Is there a gap in a qubit chain with the moves 0011 ↔ 1001 and 1100 ↔ 1111?

Each site of an infinite chain has the states |0⟩, |1⟩, and H = Σhᵢ, where hᵢ acts on 4 consecutive sites as P₁ + P₂ + (1/2)P₃, with orthogonal projectors on
P₁: 2|0011⟩ + 3|1001⟩
P₂: 2|1100⟩ + |1111⟩
P₃: |1110⟩
Bound Δ, the infimum of the positive spectrum over all finite defects and domain walls between zero-energy states.

All bounds are rounded outwards (lower ones down, upper ones up). The percentage width comes from the printed bounds, as does the percentage after “at least”, which is rounded down.

Up to period 3, the repeating patterns on which no term acts are 0, 01 and 011.

Upper bounds. H maps a finite defect in such patterns only to other shapes and positions of it, and any positive level among these is at least Δ. A search of hundreds of defects for low levels gave these examples:
- …0101 11 1010… and …0101 100 0101… form a closed class, which stays in place. On it 10H = [[7,4], [4,8]]. Here the lowest level is (15 − √65)/20 ≤ 0.3469.
- …0101 1 110110…, …0101 100 011011… and …0101 10100 101101… form a closed class, which stays in place. On it 130H = [[91,52,0], [52,144,60], [0,60,90]]. Here the lowest level is at most 0.2571, a root of 130x³ − 325x² + 215x − 36.
- …1010 010 0101… belongs to a closed class of 17 shapes, which stays in place. Here the lowest level is at most 0.1112.

On 5 sites, h₁+h₂ splits the strings on which it acts into connected classes:
00011 01001 (and 2 more with this spectrum): [[4,6], [6,9]]/13, eigenvalues 0, 1
00111 10011 11001 11100 11111: [[40,60,0,0,0], [60,130,60,0,0], [0,60,194,0,52], [0,0,0,169,52], [0,0,52,52,52]]/130, characteristic polynomial 8450x⁵ − 38025x⁴ + 57402x³ − 31965x² + 4238x − 64, eigenvalues 0.0173, 0.163, 0.987, 1.43, …
01110 (and 1 more with this spectrum): 1/2
11000 11110: [[8,4], [4,7]]/10, characteristic polynomial 10x² − 15x + 4, eigenvalues (15 − √65)/20, (15 + √65)/20

On 7 sites, h₁+h₂+h₃+h₄ has these lowest classes:
the 17 strings connected to 0000111: eigenvalues 0.0221, 0.119, 0.171, 0.399, …
the 9 strings connected to 0001100: eigenvalues 0.0332, 0.268, 0.469, 0.683, …
0001110 0100110 0110010 0111000 0111110 (and 1 more with this spectrum): [[105,60,0,0,0], [60,130,60,0,0], [0,60,194,0,52], [0,0,0,169,52], [0,0,52,52,117]]/130, eigenvalues 0.309, 0.567, 1.15, 1.51, …
the 9 strings connected to 0011000: eigenvalues 0.282, 0.517, 0.667, 0.850, …
0101110 (and 8 more with this spectrum): 1/2
0110001 0111101 (and 2 more with this spectrum): [[8,4], [4,7]]/10, characteristic polynomial 10x² − 15x + 4, eigenvalues (15 − √65)/20, (15 + √65)/20
1000111 1010011 1011001 1011100 1011111: [[40,60,0,0,0], [60,130,60,0,0], [0,60,194,0,52], [0,0,0,169,52], [0,0,52,52,52]]/130, characteristic polynomial 8450x⁵ − 38025x⁴ + 57402x³ − 31965x² + 4238x − 64, eigenvalues 0.0173, 0.163, 0.987, 1.43, …
1100011 1101001 1111011: [[144,60,52], [60,90,0], [52,0,91]]/130, characteristic polynomial 130x³ − 325x² + 215x − 36, eigenvalues 0.257, 0.697, 1.55

Lower bounds. Let εₘ be the least nonzero level of m consecutive terms with open ends. Terms more than 3 apart commute, so their products are ≥ 0, and ‖h‖ ≤ 1. Squaring the block and adding its translates, as Knabe did, then gives Δ ≥ (mεₘ − 3²)/(m − 3), which no length below makes positive. More flexibly, a semidefinite program makes Σᵢⱼhᵢhⱼ/(m − |i − j|) − γΣhᵢ/m + Y⊗1 − 1⊗Y ≥ 0 on the block, where Y acts on the excited states of m − 1 terms, within each class of strings that they connect. Over all translates Y cancels and only distant products are missing, so H² ≥ γH and Δ ≥ γ.
m | largest matrix | εₘ ≥ | in the class of | unknowns in Y | γ | seconds
4 | 17 | 0.0172 | 1000111 | 90 | fails (≈ −0.64) | 0.08
5 | 28 | 0.0172 | 01000111 | 321 | fails (≈ −0.60) | 0.2
6 | 48 | 0.0172 | 001000111 | 1015 | 0.0494 | 1
7 | 80 | 0.0172 | 0001000111 | 3141 | 0.1059 | 10
8 | 133 | 0.0172 | 00001000111 | – | not run | 0.2
9 | 220 | 0.0172 | 000001000111 | – | not run | 0.3

What mattered at m = 6. Each version of that inequality is limited by a worst block state (uncertified), whose products at distance 0, 1, … add up to about the best γ, in units of its energy. With Y = 0 it has ≈0, ≈0, 51, ≈0, 3, 46% of its energy on successive terms, whereas Y forces equal shares.
version | % of its energy in the leading parts of h | products by distance | γ
Y = 0 | P₁: 98, P₂: 2, the rest: <1 | 1.000, 0.040, −0.149, −1.605, ≈0, ≈0 | none
no products beyond distance 3 | P₁: 65, P₂: 31, P₃: 4 | 0.981, −0.007, −0.352, −0.712 | none
full | P₁: 82, P₂: 14, P₃: 4 | 0.9781, 0.0284, −0.2398, −0.7602, 0.0047, 0.0382 | 0.0494

So 0.1059 ≤ Δ ≤ 0.1112, a width of 4.8% of the upper bound. The level ε₉ ≤ 0.0173, with ≈0, ≈0, ≈0, ≈0, ≈0, ≈0, ≈0, 61, 39% of its energy on successive terms (averaged over its degenerate states), lies at least 83% below Δ: the ends put it inside the bulk gap.